Weighted clusters for the spin-1/2 J–Q model on the line graph of the tungsten carbide net, J = (1, 1, 1), Q = 2

Spins 1/2 sit on the infinite line graph of the tungsten carbide net (a site on each of its bonds, with two sites joined if those bonds meet). Its 3D cell has six sites (A1 to A6), and A2(0,0,1) is A2 shifted by (0,0,1) cells. Each cell's 30 bonds form three symmetry classes:
class 1, J₁ = 1: A1–A2, A1–A2(0,0,1), A3–A5, A3–A5(0,0,−1), A4–A6, A4–A6(0,0,−1) (making chains)
class 2, J₂ = 1: A1–A3, A1–A3(1,0,1), A1–A4, A1–A4(1,1,1), A2–A5, A2–A5(1,0,−1), A2–A6, A2–A6(1,1,−1), A3–A6, A3–A6(0,1,−1), A4–A5, A4–A5(0,−1,−1) (making a connected net)
class 3, J₃ = 1: A1–A5, A1–A5(1,0,0), A1–A6, A1–A6(1,1,0), A2–A3, A2–A3(1,0,0), A2–A4, A2–A4(1,1,0), A3–A4, A3–A4(0,1,0), A5–A6, A5–A6(0,1,0) (making sheets)
H = Σ J Sᵢ·Sⱼ − Q Σ R counts each bond once, with Q = 2 and ħ = 1. Each cell has a term R on the rings A1–A2–A3(1,0,0)–A5(1,0,0), A1–A2–A4(1,1,0)–A6(1,1,0), A1–A2(0,0,1)–A3(0,0,1)–A5, A1–A2(0,0,1)–A4(0,0,1)–A6, A3–A4–A6(0,0,−1)–A5(0,0,−1) and A3–A4(0,1,0)–A6(0,1,0)–A5. On a ring 1–2–3–4, R = Π₁₂Π₃₄ + Π₁₄Π₂₃, with the singlet projector Πᵢⱼ = 1/4 − Sᵢ·Sⱼ. Bound the ground-state energy per site, e.

Bounds are rounded outwards (lower ones down, upper ones up). Unless stated otherwise, gaps and percentages come from the printed numbers.

Let c₁, c₂, c₃ be the means of ⟨S·S⟩ over each class and r that of ⟨R⟩ over the rings. Then e = c₁ + 2c₂ + 2c₃ − 2r. One bond has S·S = −3/4, 1/4 at total spin 0, 1, with levels −0.75, 0.25. R lies between 0 and 3/2. Term by term, e ≥ −5 × 0.75 − 3 = −6.7500.

Any state bounds e from above. These repeat a unit along the given cell vectors, perhaps with commuting or disjoint gates on top, so that interval arithmetic can evaluate them on the infinite lattice.
optimized unit | repeated by | e ≤
six unentangled spins | (1,0,0) (0,1,0) (0,0,1) | −1.0833
one 12-site cluster | (1,0,0) (0,1,0) (0,0,2) | −1.7918
one 12-site cluster joined by three 4-site gates | (1,1,−1) (1,0,0) (0,1,1) | −1.8897

For Anderson's cluster bound, spread one cell's total couplings, 6 for c₁, 12 for c₂, 12 for c₃ and −12 for r, over the matching terms in a cluster, to make an operator W. Averaged over its symmetry copies, ⟨W⟩ = 6e in the ground state, so e ≥ λ/6 for its lowest eigenvalue λ. The weights can be tuned, and other terms added with weights that cancel over equivalent places, since neither changes that average. These are six of 49 clusters tried with tuned weights, each the best trade-off of bound and simplicity in its size range, except IV, picked as a weaker contrast:
I, a 5-site simplex with two of its 26 neighbours: A1, A3, A4, A5, A6, A3(0,0,1), A4(0,0,1)
II, a square with five of its 16 neighbours: A1, A2, A3(1,0,0), A5(1,0,0), A4(1,1,0), A1(0,0,−1), A5(1,0,−1), A6(1,1,−1), A4
III, a 5-site simplex with six of its 26 neighbours: A1, A3, A4, A5, A6, A2, A2(0,0,1), A3(0,0,1), A4(0,0,1), A5(1,0,0), A6(1,1,0)
IV, a class-3 triangle with six of its 18 neighbours and three further sites: A1, A5, A6, A2, A3, A4, A2(0,0,1), A3(0,0,1), A4(0,0,1), A1(0,0,1), A5(0,0,1), A6(0,0,1)
V, A1 with six of its ten neighbours and six further sites: A1, A2, A2(0,0,1), A1(0,0,1), A1(0,0,−1), A5, A6, A5(1,0,0), A6(1,1,0), A3(1,0,0), A3(0,0,1), A4(0,0,1), A4(1,1,0)
VI, A1 with its ten neighbours and four further sites: A1, A2, A2(0,0,1), A5, A6, A5(1,0,0), A6(1,1,0), A3, A4, A3(1,0,1), A4(1,1,1), A3(1,0,0), A3(0,0,1), A4(0,0,1), A4(1,1,0)

The table has certified lower bounds on e, with the number of free weights in brackets. The gap is from a row's best bound to the best trial state's energy, relative to 1.6397, that state's depth below the infinite-temperature energy −0.25.
cluster | sites | bonds by class | equal weights | tuned weights | added pair terms | added four-site terms | gap | seconds
I | 7 | 4+4+5 | −4.0648 | −2.5333 (5) | −2.5203 (6) | −2.4888 (12) | 37% | <0.1
II | 9 | 5+7+8 | −3.8776 | −2.4110 (17) | −2.3823 (26) | −2.3273 (182) | 27% | 4
III | 11 | 6+8+12 | −3.3579 | −2.2808 (14) | −2.2587 (22) | not run | 23% | 0.7
IV | 12 | 9+12+12 | −3.2518 | −2.4373 (2) | none free | −2.4298 (4) | 33% | 0.5
V | 13 | 8+8+12 | −3.0012 | −2.2600 (7) | −2.2444 (12) | not run | 22% | 1
VI | 15 | 10+12+18 | −2.8884 | −2.1501 (10) | −2.1341 (19) | not run | 15% | 10
On VI, tuned weights close 74% of the gap from −2.8884 and added pair terms 1.6%. The 11 sites of III beat the 12 of IV by 0.1711.

Number the sites of VI from 1 to 15. Each row's terms share its weight evenly.
for | terms | equal weight | mean in a ground state of that W | tuned weight
c₁ | 1–2, 1–3 | 1.2 | −0.457 | 10.46
c₁ | 4–8, 5–9, 6–10, 7–11 | 2.4 | 0.042 | 2.63
c₁ | 4–13, 5–14, 6–12, 7–15 | 2.4 | −0.659 | −7.09
c₂ | 1–8, 1–9, 1–10, 1–11 | 4 | −0.0001 | 5.73
c₂ | 2–4, 2–5, 3–6, 3–7 | 4 | 0.007 | 4.6
c₂ | 4–9, 5–8, 6–11, 7–10 | 4 | −0.045 | 1.67
c₃ | 1–4, 1–5, 1–6, 1–7 | 8/3 | −0.075 | 12.27
c₃ | 2–8, 2–9, 3–10, 3–11 | 8/3 | 0.0001 | 1.69
c₃ | 2–12, 2–15, 3–13, 3–14 | 8/3 | −0.095 | −4.92
c₃ | 4–5, 6–7 | 4/3 | −0.235 | 2.45
c₃ | 8–9, 10–11 | 4/3 | −0.746 | 0.29
c₃ | 12–15, 13–14 | 4/3 | −0.237 | 0.22
r | 1–2–12–6, 1–2–15–7, 1–3–13–4, 1–3–14–5 | −8 | 0.947 | −12.68
r | 12–15–7–6, 13–14–5–4 | −4 | 1.374 | 0.68
Equal weights let c₃ be −0.746 on 8–9 but 0.0001 on the equivalent 2–8. Tuning gives these two terms the weights 0.15 and 0.42, and both means become −0.127 in a mixture of the tuned W's lowest states. For total Sᶻ = 1/2, 3/2, 5/2, 7/2, 9/2, W's lowest levels are −12.9013, −12.8942, −12.8910, −12.6360, −11.4743, and no other sector goes below the least of them. With these rounded weights, interval Cholesky factorization proves W ≥ −12.9013, so e ≥ −2.1503. The table's −2.1501 comes from a separate certificate, with the weights tuned to seven decimals.

That optimum still tells apart operators that the lattice makes equivalent. Added terms equalize the sets (a), (b) and (c) in turn, each the best of up to four tried, using five of the nine further free weights.
set | added terms | mean just before its turn | weight
(a) | S·S on 1–12, 1–13, 1–14, 1–15 | 0.078 | −1.64
(a) | S·S on 2–6, 2–7, 3–4, 3–5 | 0.119 | 3.05
(a) | S·S on 4–14, 5–13, 6–15, 7–12 | 0.045 | −1.41
(b) | S·S on 2–10, 2–11, 3–8, 3–9 | −0.027 | 0.48
(b) | S·S on 2–13, 2–14, 3–12, 3–15 | −0.029 | 0.43
(b) | S·S on 8–14, 9–13, 10–15, 11–12 | −0.059 | −0.91
(c) | S·S on 2–3 | 0.159 | 0.95
(c) | S·S on 8–13, 9–14, 10–12, 11–15 | 0.136 | −0.95
The 14 earlier weights are now 11.94, 1.92, −7.86, 6.02, 4.82, 1.16, 13.88, 1.68, −5.63, 1.44, 0.39, 0.24, −12.75, 0.75. With this rounding, W ≥ −12.8102, so e ≥ −2.1351, a gain of 0.0152. With unrounded weights, the three steps bring 75%, 12% and 13% of the gain. The table's −2.1341 comes from a separate certificate, with all 19 free weights tuned to seven decimals.

The best lower bound is the table's entry for VI with added pair terms, whose certificate isn't printed. So −2.1341 ≤ e ≤ −1.8897, which is 0.8064 to 1.0508 below the unentangled state's −1.0833.
uncertified mean | optimum of cluster VI | best trial state | difference × coefficient in e
c₁ | −0.4072 | −0.3507 | 0.0565
c₂ | 0.0445 | 0.0081 | −0.0728
c₃ | −0.1187 | −0.0699 | 0.0976
r | 0.7892 | 0.7077 | 0.1630
The last column adds up to 0.2443, which differs from cluster VI's gap of 0.2444 owing to rounding.

Retuning cluster V, without added terms, at other values of Q gives these bounds, beside its uncertified means:
Q | e ≥ | c₁ | c₂ | c₃ | r
0.5 | −1.2482 | −0.14 | −0.22 | −0.18 | 0.61
1 | −1.5633 | −0.19 | −0.19 | −0.17 | 0.65
1.5 | −1.9007 | −0.24 | −0.15 | −0.16 | 0.70
2.5 | −2.6347 | −0.32 | −0.07 | −0.14 | 0.76
3 | −3.0187 | −0.34 | −0.04 | −0.13 | 0.77
4 | −3.8012 | −0.36 | −0.01 | −0.13 | 0.79
Used as a trial state at another Q, the original ground state has energy e + (−r)(Q − 2), which can't be below that row's bound. Since e ≤ −1.8897, Q = 4 gives r ≤ (−3.8012 + 1.8897)/(−2) ≤ 0.956 and Q = 0.5 gives r ≥ (−1.2482 + 1.8897)/1.5 ≥ 0.427.